Spectral gap of a quantum graph with twelve vertices and 13 wires

The wires are AB, AD, AI, BJ, EF, EH, GH of length 1; BC, DE, DF, FG, GK, HL of length 3. The Hamiltonian is −d²/dx², with ψ continuous and outgoing slopes that add up to zero at each vertex, so λ₁ = 0. Bound the gap λ₂. How far does it fall when a wire is cut at its midpoint?

Bounds are rounded outwards (lower ones down, upper ones up). Percentages and ratios come from the printed bounds.

Cutting AB, AD, AI, BC, BJ, GK or HL disconnects the graph, so rearrangement compares it only with an interval of the same length 25 (Nicaise): λ₂ ≥ π²/625 ≥ 0.0157.

From above, take ψ linear on each wire, with A = 4, B = 6, C = 8, D = 2, E = −2, F = −2, G = −4, H = −3, I = 4, J = 6, K = −5, L = −4.

wire | ℓ | ∫ψ′² | ∫ψ | ∫ψ²
AB | 1 | 4 | 5 | 76/3
AD | 1 | 4 | 3 | 28/3
AI | 1 | 0 | 4 | 16
BC | 3 | 4/3 | 21 | 148
BJ | 1 | 0 | 6 | 36
DE | 3 | 16/3 | 0 | 4
DF | 3 | 16/3 | 0 | 4
EF | 1 | 0 | −2 | 4
EH | 1 | 1 | −5/2 | 19/3
FG | 3 | 4/3 | −9 | 28
GH | 1 | 1 | −7/2 | 37/3
GK | 3 | 1/3 | −27/2 | 61
HL | 3 | 1/3 | −21/2 | 37
all | 25 | 24 | −2 | 1174/3

With its mean removed, λ₂ ≤ 24/(1174/3 − (−2)²/25) = 900/14669 ≤ 0.06136.

On all such functions, ∫ψ′² − 0.057∫ψ² has the diagonal (2.943, 2.238, 0.2763, 1.534, 2.238, 1.534, 1.534, 2.238, 0.981, 0.981, 0.2763, 0.2763) and the off-diagonals −1.0095 for ℓ = 1 and −0.3618 for ℓ = 3. Of its pivots 2.94, 1.89, 0.207, 1.10, 2.12, 0.814, 1.37, 0.268, −0.022, 14.8, 0.111, 0.050, one is negative, so these functions' gap exceeds 0.057. The rest of a general ψ vanishes at the vertices, adds its energy without a cross term, and costs at least π²/9. By Cauchy–Schwarz, 1/λ₂ ≤ 1/0.057 + 9/π², so λ₂ ≥ 0.05418. Dividing the wires into equal elements, the same two arguments give:

length | nodes | lower | upper | width/upper | time
1 | 24 | 0.05774 | 0.05809 | 0.60% | 2 ms
1/2 | 49 | 0.057794 | 0.057880 | 0.15% | 2 ms
1/4 | 99 | 0.057805 | 0.057827 | 0.038% | 7 ms
1/8 | 199 | 0.0578086 | 0.0578140 | 0.0093% | 30 ms

On a wire of length ℓ, a solution of energy k² is fixed by its end values, which allows an exact count. The number of levels below k² is Σ⌊kℓ/π⌋ plus the number of negative Gaussian pivots of the vertex matrix with diagonal Σ cot kℓ and off-diagonals −1/sin kℓ.

Here every kℓ is below π, so only the pivots count.

k | pivots, A to L | count
0.24043 | 12.2, 7.85, 0.845, 4.56, 8.79, 3.33, 5.67, 0.965, −0.467, 14.9, 0.402, 0.00028 | 1
0.24044 | 12.2, 7.85, 0.845, 4.56, 8.79, 3.33, 5.67, 0.965, −0.467, 14.9, 0.402, −0.00017 | 2

The count alone gives 0.0578065 ≤ λ₂ ≤ 0.0578114, and its lower bound is 3.7 times the first one. The elements' best lower bound is sharper, so in all 0.0578086 ≤ λ₂ ≤ 0.0578114.

A cut only removes a constraint, so it cannot raise λ₂. The same count is repeated for each wire that lies on a loop.

cut | trial ψ at its vertices | new λ₂ ≥ | new λ₂ ≤ | change of midpoint
DE | 2, −2 | 0.037128 | 0.037129 | −36%
DF | 2, −2 | 0.038540 | 0.038541 | −33%
FG | −2, −4 | 0.050245 | 0.050246 | −13%
EH | −2, −3 | 0.035952 | 0.035953 | −38%
GH | −4, −3 | 0.051061 | 0.051063 | −12%
EF | −2, −2 | 0.057256 | 0.057257 | −0.96%

Among these, the largest fall is 38%, for EH.